A Delsarte–Yudin test of an extended cyclic code of length 16 and dimension 9 over GF(2) as a ground state of 1/(r² + 1) on S¹⁵

N = 512 classical particles lie on the unit sphere in ℝ¹⁶, and r is the chord between two. The energy E sums 1/(r² + 1) over all 130816 pairs, and E₀ is its minimum. The candidate is the sequences of length 15 over GF(2) that obey the linear recurrence with characteristic polynomial z⁹ + z⁷ + z⁶ + z³ + z² + 1, each followed by its sum, with each symbol replaced by ±1 and the whole vector normalized.

Bounds are rounded outwards (lower ones down, upper ones up). Unlike other decimals, differences from a bound (also as percentages) use its printed value, and shares of the slack are rounded so that they add up.

Words that differ in w places have the inner product 1 − (1/8)w. The code is linear, and listing it gives each word's partners as 30 at w = 4, 120 at w = 6, 210 at w = 8, 120 at w = 10, 30 at w = 12, 1 at w = 16.

With t = x·y = 1 − r²/2, a pair has f(t) = 1/(3 − 2t). The zonal polynomials of S¹⁵ are P₁ = t, P₂ = (16t² − 1)/15, P₃ = (6t³ − t)/5, P₄ = (120t⁴ − 36t² + 1)/85, P₅ = (88t⁵ − 40t³ + 3t)/51, P₆ = (704t⁶ − 440t⁴ + 60t² − 1)/323, … Decimals are calculated from unrounded values, and then rounded.
t | partners n | f | P₂ | P₃ | P₄ | P₅
−1 | 1 | 1/5 | 1 | −1 | 1 | −1
−1/2 | 30 | 1/4 | 1/5 | −1/20 | −1/170 | 1/68
−1/4 | 120 | 2/7 | 0 | 1/32 | −5/544 | −9/2176
0 | 210 | 1/3 | −1/15 | 0 | 1/85 | 0
1/4 | 120 | 2/5 | 0 | −1/32 | −5/544 | 9/2176
1/2 | 30 | 1/2 | 1/5 | 1/20 | −1/170 | −1/68
So E/N = ½ Σ n f = 12249/140. The candidate's structure factors S_k = 1 + Σ n P_k are S₁ = 0, S₂ = 0, S₃ = 0, S₄ = 65/34, S₅ = 0, S₆ = 121/68, so it's a 3-design. Any configuration's S_k are sums of squares, and for h = Σ c_k P_k,
2E/N = 512c₀ − h(1) + Σ n (f − h) + Σ_(k≥1) c_k S_k.
A bound needs h ≤ f and c₁, c₂, … ≥ 0.

In an ideal 5-design, the 511 partners would have Σt = −1, Σt² = 31, Σt³ = −1, Σt⁴ = 13/3, Σt⁵ = −1. Gauss quadrature puts them at the roots of 54t³ + 18t² − 7t − 1, that is at −0.5152, −0.1193, 0.3012, with weights 39.65, 291.38, 179.96. Let h touch f nearby. The divided differences of f at −1/2, −1/2, 0, 0, 1/3, 1/3 are
order 0: 1/4, 1/4, 1/3, 1/3, 3/7, 3/7
order 1: 1/8, 1/6, 2/9, 2/7, 18/49
order 2: 1/12, 1/9, 4/21, 12/49
order 3: 1/18, 2/21, 8/49
order 4: 1/21, 4/49
order 5: 2/49
Newton's products expand as
t + 1/2 = 1/2 + P₁
(t + 1/2)² = 5/16 + P₁ + (15/16) P₂
(t + 1/2)²t = 1/16 + (5/12) P₁ + (15/16) P₂ + (5/6) P₃
(t + 1/2)²t² = 5/192 + (1/6) P₁ + (33/64) P₂ + (5/6) P₃ + (17/24) P₄
(t + 1/2)²t²(t − 1/3) = 1/576 + (1/36) P₁ + (7/64) P₂ + (245/792) P₃ + (17/36) P₄ + (51/88) P₅
So h = 1615/4704 + (1273/5292) P₁ + (107/672) P₂ + (205/2079) P₃ + (187/3528) P₄ + (51/2156) P₅. The slack f − h = (2/49)(t + 1/2)²t²(t − 1/3)²/(3/2 − t) is nonnegative on [−1, 1). Hence E₀/N ≥ (512c₀ − h(1))/2 = (512 × 1615/4704 − 45/49)/2, and
87.4319 ≤ E₀/N ≤ 87.4929.

These bounds differ by 0.0610, which is 26% of the 0.238 saved over random positions. Of the slack, 6.0% comes from t = −1, 3.0% from t = −1/4, 0.8% from t = 1/4, 7.0% from t = 1/2 and 83.2% from S₄.

Lower degrees give 85.0 (degree 1, contacts at −0.002), 86.4 (degree 2, contacts at −1, 0.059), 87.36 (degree 3, contacts at −0.262, 0.231) and 87.415 (degree 4, contacts at −1, −0.21, 0.265).